Gap of an XYZ ferromagnet at its factorizing field on the dice lattice

Spins ½ sit on the dice lattice (each hub site has 6 neighbours; each rim site has 3 neighbours). H sums a term h over the bonds: P + (1/2)Q, where P projects on 3|↑↑⟩ − 4|↓↓⟩ and Q on the singlet. Bound the least nonzero level Δ in the limit of large tori.

All bounds are rounded outwards (lower ones down, upper ones up). The percentage width comes from the printed bounds.

In Pauli matrices, h = 3/8 − (73/200)XX′ + (23/200)YY′ + (1/8)ZZ′ − (7/100)(Z + Z′). The two uniform products of |↑⟩ ± (√3/2)|↓⟩ have zero energy, and overlap by 1/7 per site.

Upper bounds. Call one ground state's spin 0 and the orthogonal spin 1. Then h gives 01 the energy 73/100 and 11 the energy 1/25, with amplitude 23/100 for 01 ↔ 10 and −2√3/25 for 01 ↔ 11. Waves of a few flips become orthogonal to both ground states on large tori. One flip spread evenly over all sites costs 4 × 24/25 = 96/25. The normalized uniform waves of one flip on hub sites, one flip on rim sites and two on bonds have the matrix [[219/50,69√2/100,−6√2/25], [69√2/100,219/100,−6/25], [−6√2/25,−6/25,103/20]], whose lowest level gives Δ ≤ 1.816. The best one-flip Bloch wave found gives Δ ≤ 1.819. Bloch waves of all configurations within 1, 2 moves of one flip (9, 45 per cell, 0.05 s) give 1.816, 1.815, and 99.9% of the best one's weight is on single flips. Allowing up to 4 moves gains nothing in the first 4 digits.

Lower bounds come from H² ≥ γH. In H², products of disjoint bonds are ≥ 0, and adjacent ones obey {h,h′} ≥ −c(h + h′), with c set by the worse parity sector of three spins:
on ↓↑↑, ↑↓↑, ↑↑↓, ↓↓↓: h + h′ = [[61,−25,0,−48], [−25,50,−25,0], [0,−25,61,−48], [−48,0,−48,128]]/100, {h,h′} = [[1800,−1525,2929,−4272], [−1525,1250,−1525,2400], [2929,−1525,1800,−4272], [−4272,2400,−4272,8192]]/10000, c = 0.1851 ≤ 0.186
Also (1/2)h ≤ h² ≤ h. So each bond is left with γ = 1/2 − 7 × 0.186 ≈ −0.80, which proves nothing.

Knabe's argument squares the star of bonds at each site, which counts each adjacent pair once and each h² twice. The star of 6 at hub sites has gap ≥ 0.641 and the star of 3 at rim sites has gap ≥ 0.605 (a root of 1250x³ − 6250x² + 9277x − 3603). Then each bond is left with γ = 0.641 + 0.605 − 1, and Δ ≥ 0.246.
The squares of bonds have gap 1. Square each instead, correct the count of h², and pay c for the adjacent pairs left over. Then each bond is left with γ = 2 × 1 − 1 − 3 × 0.186, and Δ ≥ 0.442.

A semidefinite program instead splits H² − γH, sharing out its nearby products and each P and Q among clusters so that every cluster's operator is ≥ 0:
clusters added | shapes so far | unknown weights | Δ ≥ | seconds
three connected sites | 3 | 6 | fails (≈ −0.50) | 0.02
a site with its neighbours and all their mutual bonds | 5 | 13 | 0.595 | 0.1
loops of 4 and 6 sites | 7 | 24 | 1.59 | 0.2
all connected sets of 4 | 13 | 66 | 1.67 | 0.3
all connected sets of 5 | 40 | 376 | 1.789 | 1
two loops with a common bond, up to 7 sites | 42 | 408 | 1.802 | 2
Without the products of disjoint bonds, the last row would give 0.604.

So 1.802 ≤ Δ ≤ 1.815, a width of 0.72% of the upper bound.